How strongly can an electron–hole liquid bind?

Electrons of charge −1 and mass 1 neutralize holes of charge 1 and principal masses 0.5, 0.5 and 1.5, in three dimensions, with Coulomb forces, in Hartree units. Both are fermions, whose numbers of flavours (spins and valleys, electrons first) are (1, 1), (4, 1), (6, 8), (8, 2) or (8, 8). We bound e, the least energy per hole over all numbers of particles.

The ratios of lower to upper bounds come from the printed numbers, and are rounded up.

Freeze one species, and let the other, with ν flavours and density ρ, move among them. By the Lieb–Thirring inequality its kinetic energy is at least K∫ρ^(5/3), with K = 0.3(6π²/(1.456ν))^(2/3)/m, where the geometric mean mass m is 1 for electrons and 0.7212 for holes. Each step is rounded to the safe side.

Baxter's inequality bounds the whole Coulomb energy by −pΣ1/Dᵢ, Dᵢ being a moving particle's distance to the nearest frozen one, and p = 3. Add and subtract μ for each moving particle. Minimizing over ρ, the well (p/r − μ)₊ around each frozen particle costs at most w/√μ, with w = (π²/2)(0.6/K)^(3/2)p³. So e ≥ −μ − w/√μ.

Flavours | (1, 1) | (4, 1) | (6, 8) | (8, 2) | (8, 8)
electrons move: K | 3.547 | 1.408 | 1.074 | 0.8869 | 0.8869
w | 9.270 | 37.07 | 55.64 | 74.14 | 74.14
best μ | 2.78 | 7.00 | 9.18 | 11.1 | 11.1
e ≥ | −8.34 | −21.1 | −27.6 | −33.4 | −33.4
holes move: K | 4.919 | 4.919 | 1.229 | 3.099 | 1.229
w | 5.677 | 5.677 | 45.45 | 11.36 | 45.45
best μ | 2.00 | 2.00 | 8.02 | 3.18 | 8.02
e ≥ | −6.02 | −6.02 | −24.1 | −9.56 | −24.1

Thomas–Fermi theory keeps the screening. By Teller's theorem its molecules lie above their separate atoms. For an atom of charge z, any screened potential zχ(br)/r with χ(0) = 1 gives E ≥ −1.6π(0.6/K)^(3/2)z^(5/2)I/√b − z²bJ/2, with I = ∫χ^(5/2)dy/√y and J = ∫χ′²dy. The best b turns that into −cz^(7/3)/K.

χ(y) | I, a Beta function | J | c ≤
(1 − y)², cut at 1 | B(1/2, 6) = 0.7388 | 4/3 | 2.376
(1 − y)⁴, cut at 1 | B(1/2, 11) = 0.5405 | 16/7 | 2.309
(1 + y)^(−4) | B(1/2, 19/2) = 0.5827 | 16/9 | 2.232
(1 + y)^(−6) | B(1/2, 29/2) = 0.4695 | 36/13 | 2.241

By the Lieb–Oxford inequality, exchange and correlation gain at most 1.64∫ρ^(4/3). A share x of the kinetic energy caps that at 1.64²/(4xK) for each moving particle. So e ≥ −a/(1 − x) − s/x, which at best is −(√a + √s)², with the atoms' a = 2.232/K and s = 0.6724/K. Finally, split H = (T₁ + θV) + (T₂ + (1 − θ)V) to use both kinetic energies. Bounds −A and −B go with the coupling's square, so e ≥ −θ²A − (1 − θ)²B, or −AB/(A + B) at best.

Flavours | (1, 1) | (4, 1) | (6, 8) | (8, 2) | (8, 8)
electrons move: a | 0.6293 | 1.586 | 2.079 | 2.517 | 2.517
s | 0.1896 | 0.4776 | 0.6261 | 0.7582 | 0.7582
e ≥ | −1.51 | −3.81 | −4.99 | −6.04 | −6.04
holes move: a | 0.4538 | 0.4538 | 1.817 | 0.7203 | 1.817
s | 0.1367 | 0.1367 | 0.5472 | 0.2170 | 0.5472
e ≥ | −1.09 | −1.09 | −4.36 | −1.73 | −4.36
electrons' θ, by Teller | 0.42 | 0.22 | 0.47 | 0.22 | 0.42
e ≥, both, by Baxter | −3.50 | −4.69 | −12.9 | −7.44 | −14.0
e ≥, both, by Teller | −0.634 | −0.848 | −2.33 | −1.35 | −2.54

From above, distant excitons with a spherical 1s orbital and the direction-averaged reduced mass 9/23 give e ≤ −0.1956. Fermi seas at hole density n give tn^(2/3) − un^(1/3), or −u²/(4t) at best.

Flavours | (1, 1) | (4, 1) | (6, 8) | (8, 2) | (8, 8)
t, kinetic | 10.88 | 8.130 | 2.961 | 5.122 | 2.720
u, exchange | 1.837 | 1.492 | 0.9653 | 1.184 | 0.9185
e ≤, seas | −0.0775 | −0.0684 | −0.0786 | −0.0684 | −0.0775
best lower/best upper | 3.25 | 4.34 | 12.0 | 6.91 | 13.0

So the matter is stable, and its binding is known to within a factor that runs from 3.25 to 13.0.